A particle in a hexomino

· · A B
· C D ·
E F · ·

A to F are unit squares. Bound the lowest eigenvalue λ of the continuum −∇² in the lettered region, with ψ = 0 on its walls. Is the five-point finite-difference eigenvalue a bound here?

Bounds are rounded outwards (lower ones down, upper ones up). Gaps and percentages come from the printed bounds.

Enlarging the region lowers λ, so the enclosing 4×3 box gives λ ≥ π²(1/16 + 1/9) ≥ 1.713. Rounding it into a disc of the same area 6 also lowers it (Faber–Krahn), so λ ≥ 2.4048²π/6 ≥ 3.028. Along a wall-to-wall chord of length ℓ, the kinetic energy is at least π²/ℓ² per unit probability. Summed over the axis-parallel chords through a point, 1/ℓ² is 1/4 + 1/4 = 1/2 in A, C, D and F; 1/4 + 1 = 5/4 in B and E. So λ ≥ π²/2 ≥ 4.934.

The inscribed 2×1 rectangle AB gives λ ≤ 5π²/4 ≤ 12.34. A better trial state mixes the normalized ground states of four rectangles, each extended by zero: u₁ on AB (2×1, level 12.34), u₂ on AD (1×2, level 12.34), u₃ on CD (2×1, level 12.34) and u₄ on CF (1×2, level 12.34). Where they overlap, (∫uᵢuⱼ, ∫∇uᵢ·∇uⱼ) is (0.360, 1.78) for u₁u₂, u₂u₃ and u₃u₄. These are rounded to the safe side, and ψ = 3u₁ + 5u₂ + 5u₃ + 3u₄ has ∫ψ² ≥ 107.6 and ∫|∇ψ|² ≤ 1034.92, so λ ≤ 9.619.

Hersch's method gives each shared edge its own number p, and adds p∫ψ² over that edge to the energy on one side and −p∫ψ² on the other, which changes nothing in total. Each square then separates into intervals with these Robin coefficients at their ends (∞ at walls), and λ is at least the lowest square's level. The table gives each interval's two coefficients and its ground state, with rounded constants and coordinates measured within the square, and adds up the exact levels, each rounded down.

square | x ends: ground state | y ends: ground state | level ≥
A | (∞, 2): sin(2.29x) | (−0.7, ∞): sin(0.921(1−y)) | 5.23 + 0.84 = 6.07
B | (−2, ∞): sinh(1.92(1−x)) | (∞, ∞): sin(πy) | −3.67 + 9.86 = 6.19
C | (∞, 0): sin(πx/2) | (0.7, ∞): sin(1.92(1−y)) | 2.46 + 3.68 = 6.14
D | (0, ∞): cos(πx/2) | (∞, 0.7): sin(1.92y) | 2.46 + 3.68 = 6.14
E | (∞, −2): sinh(1.92x) | (∞, ∞): sin(πy) | −3.67 + 9.86 = 6.19
F | (2, ∞): sin(2.29(1−x)) | (∞, −0.7): sin(0.921y) | 5.23 + 0.84 = 6.07

Hence λ ≥ 6.07, set by A and F. Subdividing tightens this. Each row below uses the optimal p on its grid for the lower bound, and Rayleigh–Ritz with piecewise biquadratic functions for the upper one. Graded parts grow as 1:3:5:… from both ends.

parts per side | numbers p | functions | lower | upper | gap/upper | time
1 | 5 | 11 | 6.13 | 8.24 | 26% | 6 ms
2 equal | 34 | 69 | 7.06 | 8.12 | 13% | 10 ms
4 equal | 164 | 329 | 7.56 | 8.04 | 6.0% | 20 ms
8 equal | 712 | 1425 | 7.80 | 8.01 | 2.6% | 70 ms
8 graded | 712 | 1425 | 7.87 | 7.99 | 1.5% | 0.2 s
16 graded | 2960 | 5921 | 7.954 | 7.986 | 0.40% | 0.3 s

The certificate's 6.07 closes 37% of the gap between the chords' 4.934 and the upper bound 7.986.

On a box, the five-point Laplacian always underestimates λ. On this region it gives, in floating point:

spacing | inner points | eigenvalue | verdict
1/2 | 11 | 8.273 | too high
1/3 | 34 | 8.355 | too high
1/4 | 69 | 8.301 | too high
1/6 | 175 | 8.204 | too high
1/8 | 329 | 8.147 | too high
1/12 | 781 | 8.087 | too high
1/16 | 1425 | 8.057 | too high
1/24 | 3289 | 8.029 | too high

So it is not a lower bound here.